A moment hierarchy for spins 7/2 on a pentagonal icositetrahedron

All 38 sites have spin s = 7/2. H = Σ J Sᵢ·Sⱼ over 60 bonds:
J = 1 on the path 1–2–…–38, 1–23, 1–38, 2–33, 3–22, 4–32, 5–12, 6–22, 7–11, 8–21, 9–19, 10–17, 11–15, 13–32, 14–30, 16–29, 18–28, 19–26, 20–24, 25–38, 27–37, 29–36, 31–35, 34–38
It has 2.1×10³⁴ states and 24 site symmetries. Enclose its ground-state energy E₀.

Bounds are rounded outwards (lower ones down, upper ones up). Gaps and percentages come from the printed bounds.

Luttinger–Tisza. As a matrix, J + diag(μ) ⪰ 0 for μ = 2.34 on {1,3,4,6,7,9,10,12,13,15,16,18,20,21,23,25,26,28,30,31,33,34,36,37}, 2.24 on {2,5,8,14,17,24,27,35} and 2.54 on {11,19,22,29,32,38}. Then H + ½Σ μSᵢ² is a sum of squares, and E₀ ≥ −½Σ μ s(s+1) = −½(24×2.34×15.75 + 8×2.24×15.75 + 6×2.54×15.75) ≥ −703.40. With s² instead, unentangled states have ⟨H⟩ ≥ −547.09.

Or split H into solvable pieces and their symmetry images, and add up the minima. S(A) sums the spins on the sites A:
  0.5 S₁₁·S(7,10,12,15) ≥ −0.5×(7/2)×(14 + 1) = −26.25 [6 images]
  0.5 S₁·S(2,23,38) ≥ −0.5×(7/2)×(21/2 + 1) = −20.125 [24 images]
  0.5 S₂·S(1,3,33) ≥ −0.5×(7/2)×(21/2 + 1) = −20.125 [8 images]
Pairs in several pieces get their full J: 2×0.5 = 1 on 1–2, 1–23, 1–38 (and pairs equivalent by symmetry). So E₀ ≥ −6×26.25 − 24×20.125 − 8×20.125 = −801.5.

Matrix-product states of spin 0 keeping 10, 30, 100 and 300 multiplets (670 s) certify E₀ ≤ −542.98, −568.43, −583.78 and −590.57. From below, minimize ⟨H⟩ over moments that obey ⟨O†O⟩ ≥ 0 for O in a growing span of operators, and two commutator conditions that any ground state meets. Quadratics are Sᵢ·Sⱼ, Sᵢ×Sⱼ and the symmetric traceless tensors SᵢᵃSⱼᵇ (also with i = j). Gaps are relative to the best trial energy, −590.57:
  the identity and the 38 spins, which is Luttinger–Tisza with the best μ (37 moments, <0.1 s): E₀ ≥ −703.24, gap 19%
  + quadratics on the 60 bonds (407 moments, 0.4 s): E₀ ≥ −617.91, gap 4.6%
  + quadratics on 192 pairs within distance 2 (2415 moments, 17 s): E₀ ≥ −616.32, gap 4.4%
  + ⟨[H, Sᵢ·Sⱼ×Sₖ]⟩ = 0 on connected sites (2415 moments, 17 s): E₀ ≥ −616.31, gap 4.4%
  + ⟨[O†, [H, O]]⟩ ≥ 0 on bonds (2415 moments, 17 s): no gain at this precision
So −16.219 ≤ E₀/38 ≤ −15.541. Entanglement gains at least −547.09 + 590.57 = 43.48, and the enclosure's width, 25.74, is 59% of that.

The quadratics gain 86.92 in reaching −616.32. That bound falls to −627.97 (13% of the gain lost) without Sᵢ·Sⱼ, falls to −700.75 (97% of the gain lost) without Sᵢ×Sⱼ and barely changes without the tensors.

Uncertified mean ⟨Sᵢ·Sⱼ⟩ in the last relaxation (trial state in brackets), for 228 of the 703 pairs:
  distance 1: −10.59 (−10.21) on 24 pairs like 1–2, −11.88 (−12.22) on 12 pairs like 1–23, −9.15 (−8.28) on 24 pairs like 1–38
  distance 2: 4.60 (4.55) on 24 pairs like 1–3, 4.41 (4.58) on 24 pairs like 1–22, 7.00 (8.18) on 24 pairs like 1–24, −0.46 (−2.16) on 24 pairs like 1–25
  distance 3: −5.20 (−5.93) on 24 pairs like 1–4
  distance 4: 7.65 (8.21) on 24 pairs like 1–5
  distance 5: 2.76 (4.30) on 24 pairs like 1–9
The pieces' gap of 36% arises as the trial state's unrounded correlations give 0.5 S₁₁·S(7,10,12,15) ≈ −16.6 against −26.25, 0.5 S₁·S(2,23,38) ≈ −15.4 against −20.125 and 0.5 S₂·S(1,3,33) ≈ −15.3 against −20.125.

With ⟨H⟩ at most the trial energy, quadratics and commutators certify that in any ground state ⟨Sᵢ·Sⱼ⟩, averaged over the 24 pairs like 1–38, is in [−11.74, −6.22], out of [−15.75, 12.25]. Likewise S(S+1) ≤ 422.6, so the total spin is at most 20.